Lowest level of an undecomino with repulsive and attractive walls

· A B C
D E F ·
G H · ·
I J K ·

In the union of these 11 unit squares, a particle has the energy ∫|∇ψ|² + ∮αψ², so that ∂ψ/∂n + αψ = 0 on the boundary. Here α = −1.5 along the bottom of IJK and the top of ABC; and α = 0.5 on every other wall. Bound the lowest eigenvalue λ, in the continuum, and decide its sign. Also bound s = ∫ψ² over the walls with α = −1.5, for the normalized ground state.

Bounds are rounded outwards (lower ones down, upper ones up). Gaps and the bounds on s come from the printed numbers.

A constant ψ gives λ ≤ (0.5×12 − 1.5×6)/11 = −3/11. Along a straight run of squares, the energy per unit probability is at least the lowest level of an interval with the same length and end coefficients.

direction | runs | length | α at the ends | level ≥
along x | ABC, DEF, IJK | 3 | 0.5, 0.5 | 0.2644
along x | GH | 2 | 0.5, 0.5 | 0.4267
along y | AEHJ | 4 | −1.5, −1.5 | −2.2718
along y | BF | 2 | −1.5, 0.5 | −2.2611
along y | C, K | 1 | −1.5, 0.5 | −2.4611
along y | DGI | 3 | −1.5, 0.5 | −2.2506

No square's two runs are cheaper than C's, so slicing gives λ ≥ −2.1967.

From above, try a piecewise bilinear ψ with these corner values:

 ·  6  8  9  6
 0  1  2  2  2
 1  1  1  0  ·
 3  4  4  4  ·
13 18 18 13  ·

Summed over A to K, ∫|∇ψ|² = (196 + 256 + 204 + 4 + 4 + 16 + 40 + 54 + 934 + 1176 + 856)/6 = 1870/3 and ∫ψ² = (748 + 1120 + 912 + 22 + 58 + 64 + 202 + 252 + 3712 + 4944 + 3844)/36 = 7939/18. The integral of ψ² is 2962/3 where α = −1.5 and 650/3 where α = 0.5. So λ ≤ −13488/7939 ≤ −1.698.

Hersch's method gives each shared edge its own number p, and adds p∫ψ² over that edge to the energy on one side and −p∫ψ² on the other, which changes nothing in total. Each square then separates into intervals with these Robin coefficients at their ends (α at walls), and λ is at least the lowest square's level. The table gives each interval's two coefficients and its ground state, with rounded constants and coordinates measured within the square, and adds up the exact levels, each rounded down.

square | x ends: ground state | y ends: ground state | level ≥
A | (0.5, −0.186): cos(0.447x − 0.84) | (1.485, −1.5): cosh(1.50y + 2.6) | 0.1998 − 2.2524 = −2.0526
B | (0.186, 0.016): cos(0.438x − 0.40) | (1.533, −1.5): sinh(1.50y + 2.2) | 0.1918 − 2.2449 = −2.0531
C | (−0.016, 0.5): cos(0.639x + 0.025) | (0.5, −1.5): cosh(1.57y + 0.33) | 0.4082 − 2.4611 = −2.0529
D | (0.5, −1.117): cosh(1.20x + 0.44) | (−0.709, 0.5): cosh(0.777(1−y) + 0.76) | −1.4481 − 0.6040 = −2.0521
E | (1.117, −0.072): cos(0.840x − 0.93) | (−0.357, −1.485): cosh(1.66y − 0.22) | 0.7061 − 2.7581 = −2.0520
F | (0.072, 0.5): cos(0.713x − 0.10) | (0.5, −1.533): cosh(1.60y + 0.32) | 0.5077 − 2.5597 = −2.0520
G | (0.5, −0.207): cos(0.415x − 0.88) | (−1.439, 0.709): cosh(1.49(1−y) + 0.52) | 0.1724 − 2.2254 = −2.0530
H | (0.207, 0.5): cos(0.806x − 0.25) | (−1.567, 0.357): cosh(1.64(1−y) + 0.22) | 0.6501 − 2.7031 = −2.0530
I | (0.5, −0.18): cos(0.456x − 0.83) | (−1.5, 1.439): cosh(1.50(1−y) + 1.9) | 0.2075 − 2.2598 = −2.0523
J | (0.18, 0.016): cos(0.432x − 0.39) | (−1.5, 1.567): sinh(1.50(1−y) + 1.9) | 0.1865 − 2.2397 = −2.0532
K | (−0.016, 0.5): cos(0.639x + 0.025) | (−1.5, 0.5): cosh(1.57(1−y) + 0.33) | 0.4082 − 2.4611 = −2.0529

Hence λ ≥ −2.0532, set by J. Subdividing tightens this. Each row below uses the optimal p on its grid for the lower bound, and Rayleigh–Ritz with piecewise biquadratic functions for the upper one. The best trial state's kinetic energy is 2.16. Graded parts grow as 1:3:5:… from both ends.

parts per side | numbers p | functions | lower | upper | gap/kinetic energy | time
1 | 13 | 63 | −2.0528 | −2.0334 | 0.90% | 9 ms
2 equal | 70 | 213 | −2.0499 | −2.0457 | 0.19% | 20 ms
4 graded | 316 | 777 | −2.0481 | −2.0470 | 0.051% | 40 ms
8 graded | 1336 | 2961 | −2.04754 | −2.04728 | 0.012% | 0.1 s
16 graded | 5488 | 11553 | −2.047376 | −2.047315 | 0.0028% | 0.6 s

The attraction pulls λ below zero, which the constant trial state is the first to prove.

If α = −1.5 is changed to β, the old ground state shows that the new level is at most −2.047315 + (β + 1.5)s.

β | lower | upper | hence
−2.25 | −4.8375 | −4.8373 | s ≤ 3.73
−1.65 | −2.5168 | −2.5166 | s ≤ 3.13
−1.35 | −1.6216 | −1.6214 | s ≥ 2.83
−0.75 | −0.34120 | −0.34112 | s ≥ 2.27

The best biquadratic trial state has s = 2.98, with 67.3% along the bottom of IJK and 32.7% along the top of ABC.